Ground-space overlaps and the gap of a 5-state chain with a matrix-product ground state

On an infinite chain with the states |0⟩, |1⟩, |2⟩, |3⟩, |4⟩, Ω has amplitudes ⋯A(s₁)A(s₂)⋯, where
A(0) = [[0,1,0], [0,0,−1], [−1,0,0]]
A(1) = [[0,0,2], [1,0,0], [0,1,0]]
A(2) = [[1,0,0], [0,1,0], [0,0,1]]
A(3) = [[1,0,0], [0,2,0], [0,0,−2]]
A(4) = [[0,1,0], [0,0,1], [1,0,0]]
In H = Σhᵢ, each h projects 2 adjacent sites on the kernel of their density matrix in Ω. Bound the bulk gap Δ.

All bounds are rounded outwards (lower ones down, upper ones up). Percentages come from the printed bounds.

The entries of A(s₁)A(s₂) give the 2-site states that occur in Ω:
(1,1): |01⟩ − 2|10⟩ + 2|14⟩ + |22⟩ + |23⟩ + |32⟩ + |33⟩ + |41⟩
(1,2): |02⟩ + 2|03⟩ + 2|11⟩ + |20⟩ + |24⟩ + |30⟩ + |34⟩ + |42⟩ + 2|43⟩
(1,3): −|00⟩ + |04⟩ + 2|12⟩ − 4|13⟩ + 2|21⟩ + 2|31⟩ − |40⟩ + |44⟩
(2,1): |00⟩ − |04⟩ + |12⟩ + |13⟩ + |21⟩ + 2|31⟩ − |40⟩ + |44⟩
(2,2): −|01⟩ + |10⟩ + |14⟩ + |22⟩ + 2|23⟩ + 2|32⟩ + 4|33⟩ + |41⟩
(2,3): −|02⟩ + 2|03⟩ + 2|11⟩ − |20⟩ + |24⟩ − 2|30⟩ + 2|34⟩ + |42⟩ − 2|43⟩
(3,1): −|02⟩ − |03⟩ + |11⟩ − |20⟩ + |24⟩ + 2|30⟩ − 2|34⟩ + |42⟩ + |43⟩
(3,2): −|00⟩ − |04⟩ + |12⟩ + 2|13⟩ + |21⟩ − 2|31⟩ + |40⟩ + |44⟩
(3,3): −2|01⟩ − |10⟩ + |14⟩ + |22⟩ − 2|23⟩ − 2|32⟩ + 4|33⟩ + 2|41⟩
They span 9 of 25 dimensions. Products of length 2 span all 3×3 matrices and 3 sites have exactly 9 zero-energy states. So on any longer stretch those differ only by their end indices, and Ω is the infinite chain's only one.

Lower bounds. Let εₘ be the least nonzero level of m consecutive terms with open ends. Terms more than 1 apart commute, so their products are ≥ 0, and ‖h‖ ≤ 1. Squaring the block and adding its translates, as Knabe did, then gives Δ ≥ (mεₘ − 1)/(m − 1), which no length below makes positive. A semidefinite program also finds a γ for which H² − γH splits into positive m-term pieces and positive distant products, so Δ ≥ γ.
m | largest matrix | εₘ ≥ | unknowns in the program | γ | seconds
2 | 42 | 0.0806 | 51 | fails (≈ −0.44) | 0.07
3 | 209 | 0.1005 | 2301 | 0.0648 | 7

The transfer map E(X) = ΣA(s)XA(s)ᵀ is [[2,2,4], [1,5,2], [2,1,5]] on X₁₁,X₂₂,X₃₃ and [[3,0,2], [1,−3,2], [0,2,−1]] on X₁₂,X₂₃,X₃₁ (likewise transposed). From (x − 8)(x² − 4x + 1)(x³ + x² − 13x − 1)² = 0 its top eigenvalue is λ = 8, with left eigenvector L = diag(7, 10, 16) and right R = diag(1, 1, 1). The next in modulus is −4.11, so the correlation length is 1.50.

Inner products of n-site ground states are entries of Eⁿ, here block by block:
E²: [[14,18,32], [11,29,24], [15,14,35]]; [[9,4,4], [0,13,−6], [2,−8,5]]
E³: [[110,150,252], [99,191,222], [114,135,263]]; [[31,−4,22], [13,−51,32], [−2,34,−17]]
They fix δ = ‖G_XY G_YZ − G_XYZ‖, where G projects on the zero-energy states of adjacent stretches X, Y, Z. Following Fannes, Nachtergaele and Werner, cover the chain by blocks XY of m terms, s = |X| = |Z| sites apart. Each is at least εₘ(1 − G), and those projectors add up to an operator with gap at least 1 − 2δ. Averaging over the s placements gives Δ ≥ (s/m)εₘ(1 − 2δ):
2+1+2 sites: δ ≤ 0.753, no bound
2+2+2 sites: δ ≤ 0.294, Δ ≥ (2/3)·0.1005·0.412 ≥ 0.0276
Nachtergaele's martingale method instead sorts an excitation by the leftmost site Z at which it leaves the ground space. If YZ has n sites and m terms, X is infinite and δ√n < 1, then Δ ≥ εₘ(1 − δ√n)²/m:
∞+2+1 sites: δ ≤ 0.312, δ√3 ≤ 0.541, Δ ≥ 0.0806·0.459²/2 ≥ 0.00849
∞+3+1 sites: δ ≤ 0.179, δ√4 ≤ 0.358, Δ ≥ 0.1005·0.642²/3 ≥ 0.0138

One site has density matrix [[33,0,0,0,−19], [0,54,0,0,0], [0,0,33,−5,0], [0,0,−5,111,0], [−19,0,0,0,33]]/264. A single mode Σₓe^(ikx)(Oₓ − ⟨O⟩)Ω is orthogonal to Ω, so Δ is at most its energy f/S, where f and S are the Fourier sums over all x of ⟨O₀†HOₓ⟩ and of the connected Cₓ = ⟨O₀†Oₓ⟩. Cₓ and S come from unrounded values. The 9 best distinct bounds from the |s⟩⟨t|, with k the best multiple of π/2 or π/3 for each O:
O | ⟨O⟩ | C₀, C₁, C₂ | f | k | S | Δ ≤
|1⟩⟨0| | 0 | 1/8, 1/264, 17/2112 | 0.1253 − 0.006382 cos k | 0 | 0.1512 | 0.787
|1⟩⟨2| | 0 | 1/8, 9/352, 17/2816 | 0.115 + 0.0321 cos k | 0 | 0.196 | 0.751
|1⟩⟨3| | 0 | 37/88, −25/528, 107/4224 | 0.359 − 0.0428 cos k | π | 0.626 | 0.642
|1⟩⟨4| | 0 | 1/8, 7/264, 19/2112 | 0.1253 + 0.007289 cos k | 0 | 0.2086 | 0.636
|2⟩⟨3| | −5/264 | 0.420, 0.0522, 0.0185 | 0.549 − 0.00295 cos k | 0 | 0.593 | 0.921
|3⟩⟨0| | 0 | 1/8, −29/1056, 7/384 | 0.09893 − 0.01897 cos k | π | 0.2497 | 0.473
|3⟩⟨1| | 0 | 9/44, −25/528, 107/4224 | 0.1615 − 0.01270 cos k | π | 0.4099 | 0.425
|3⟩⟨2| | −5/264 | 0.125, 0.0522, 0.0185 | 0.09389 + 0.03996 cos k | 0 | 0.2975 | 0.450
|3⟩⟨4| | 0 | 1/8, −29/1056, 13/528 | 0.0989 − 0.0151 cos k | π | 0.273 | 0.418
Optimizing a plane wave of one tensor that replaces the A's on 1, 2, 3 sites (36, 180, 900 parameters, 8 s) gives Δ ≤ 0.123, 0.113, 0.112 at k = π.

So 0.0648 ≤ Δ ≤ 0.112, a width of 42% of the upper bound. Overlapping blocks reach 25% of the upper bound, and the martingale method 12%.